An off-centre donor in a parabolic wire and a parallel magnetic field

The confinement has ω_x = 0.5 and ω_y = 0.5, and B = 2 lies along z. In effective atomic units and without spin, H = ½(p + A)² + 0.125(x − 1)² + 0.125y² − 1/r, with A = (−y, x, 0). Enclose E, the lowest level with odd parity under z → −z, in the 3D continuum.

Bounds, including intermediate ones, are rounded outwards (lower ones down, upper ones up). Gaps and percentages come from the printed numbers.

Expanded, H = H₀ − 1/r with H₀ = ½p² + 0.625ρ² − 0.25x + L_z + 0.125, where ρ² = x² + y². Its normal modes have Ω⁴ − 4.5Ω² + 0.0625 = 0, or Ω = 0.1180 and 2.118, and motion along z is free. So its spectrum in the sector starts at E₀ ≈ 1.118.

By the diamagnetic inequality in the half-space z > 0, 0.175(p + A)² − 1/r ≥ −0.125/0.35. The rest of H is at least 0.7648, so E ≥ 0.4076. Giving 0.07p² to the attraction puts its level n = 2 at −0.125/0.14. Then H₀ − 0.07p² has Ω⁴ − 4.15Ω² + 0.005625 = 0, or Ω = 0.036822 and 2.0368; and a classical minimum of −7/30, so it's at least 0.8034. Together, E ≥ −0.0895. From above, the trial function r e^(−λr) with nℓ, m = 2p, 0 has ⟨H⟩ = 0.5λ² − 0.5λ + 0.125 + 1.875/λ², and λ = 1.5 gives E ≤ 1.3334.

To prove E ≥ ε, show that H − ε has no negative eigenvalue. For a share t of the kinetic energy, write H − ε = [t(p² + λ²)/2 − 1/r] + W. The bracket is diagonal in the Sturmians, which are Coulomb functions with the common exponent λ and ⟨1/r⟩ = 1. Its entries are tλn − 1, with n = radial nodes + ℓ + 1, so only the first few are negative. If W ≥ 0, then W ≥ WP(PWP)⁻¹PW for any projector P (Aronszajn), and with P on a few Sturmians that leaves a finite matrix. For one function φ, with w = ⟨s, Wφ⟩ on each Sturmian s, the determinant changes sign, so that one negative eigenvalue is lifted, if ⟨φ, Wφ⟩ + Σw²/(tλn − 1) < 0. Sturmians left out of a table have w = 0.

Take t = 0.13, λ = 3 and ε = 0.27. Then H₀ − 0.065p² has Ω⁴ − 4.175Ω² + 0.00765625 = 0, or Ω = 0.0428327 and 2.04283; and a classical minimum of −13/70, so it's at least 0.85711. That is at least ε + tλ²/2 = 0.855, so W ≥ 0. For the single Sturmian φ with nℓ, m = 2p, 0, which L_z annihilates,
  Wφ = [5.22/r − 4.645 + 0.625ρ² − 0.25x]φ.
The table has each operator's element between s and φ at λ = 1. By scaling, w is their sum with the weights −4.645/3 ≈ −1.5483, 0.625/3³ ≈ 0.023148 and −0.25/3² ≈ −0.027778, plus 5.22 for s = φ.
s (nℓ, m) | overlap | ρ² | x | w | tλn − 1 | w²/(tλn − 1)
2p, 0 | 2 | 6 | 0 | 2.262 | −0.22 | −23.26
3p, 0 | −1 | −9 | 0 | 1.340 | 0.17 | 10.56
3d, 1 | 0 | 0 | −3√2/2 | 0.05893 | 0.17 | 0.020
3d, −1 | 0 | 0 | 3√2/2 | −0.05893 | 0.17 | 0.020
4p, 0 | 0 | 9√10/5 | 0 | 0.1318 | 0.56 | 0.03102
4d, 1 | 0 | 0 | √3/2 | −0.02406 | 0.56 | 0.0010
4d, −1 | 0 | 0 | −√3/2 | 0.02406 | 0.56 | 0.0010
4f, 0 | 0 | −12√10/5 | 0 | −0.1757 | 0.56 | 0.05513
5p, 0 | 0 | −3√5/5 | 0 | −0.03106 | 0.95 | 0.0010
5f, 0 | 0 | 6√5/5 | 0 | 0.06211 | 0.95 | 0.0041
The last column and ⟨φ, Wφ⟩ = 2.262 add up to −10 < 0. That lifts the bracket's only negative entry, so E ≥ 0.27.

Now P takes all Sturmians with n ≤ N. The upper bound is Rayleigh–Ritz's in the same shells, with its own λ, and both are checked in interval arithmetic.
N | functions | λ | t | lower | upper | gap/binding | seconds, given λ
2 | 1 | 2.9 | 0.13 | 0.31 | 1.34 | 3.9 | 0.02
3 | 4 | 2.6 | 0.111 | 0.54 | 1.21 | 2.5 | 0.05
4 | 10 | 3 | 0.082 | 0.62 | 1.04 | 1.6 | 0.03
6 | 35 | 2.5 | 0.084 | 0.73 | 0.928 | 0.75 | 0.04
8 | 84 | 3 | 0.057 | 0.782 | 0.889 | 0.41 | 0.08
11 | 220 | 3 | 0.051 | 0.825 | 0.864 | 0.15 | 0.2
15 | 560 | 3 | 0.047 | 0.843 | 0.855 | 0.046 | 2
With E₀ ≈ 1.11803, the binding energy obeys 0.263 ≤ E₀ − E ≤ 0.276, and relative gaps use its lower end. The earlier lower bounds fall short of the best upper one by 170% (diamagnetic inequality), 359% (shared kinetic energy) and 222% (one-function projection).

Keeping only the lowest angular momenta, at N = 11 and the same λ, with t searched afresh:
max ℓ | its weight in ψ at N = 15 (uncertified) | lower | upper
1 | 0.4489 | 0.42 | 1.23
2 | 0.1688 | 0.57 | 1.17
3 | 0.1633 | 0.67 | 1.00
4 | 0.0871 | 0.70 | 0.97
5 | 0.0554 | 0.75 | 0.919

The best Ritz function's moments (uncertified), with the first trial's in brackets, are ⟨1/r⟩ ≈ 0.451 (0.750), ⟨x²⟩ ≈ 0.942 (0.667), ⟨y²⟩ ≈ 0.427 (0.667), ⟨z²⟩ ≈ 7.14 (2.00), ⟨x⟩ ≈ 0.703 (0) and ⟨L_z⟩ ≈ −0.494 (0).

Other levels, bounded the same way:
sector | level | lower | upper | level − E ≥ | ≤
even in z | 1 | 0.16242 | 0.16244 | −0.69258 | −0.68056

Varying the offset, which leaves E₀ the same:
offset | binding at least | at most
0.1 | 0.3014 | 0.3081
0.6 | 0.286 | 0.298
1 | 0.263 | 0.276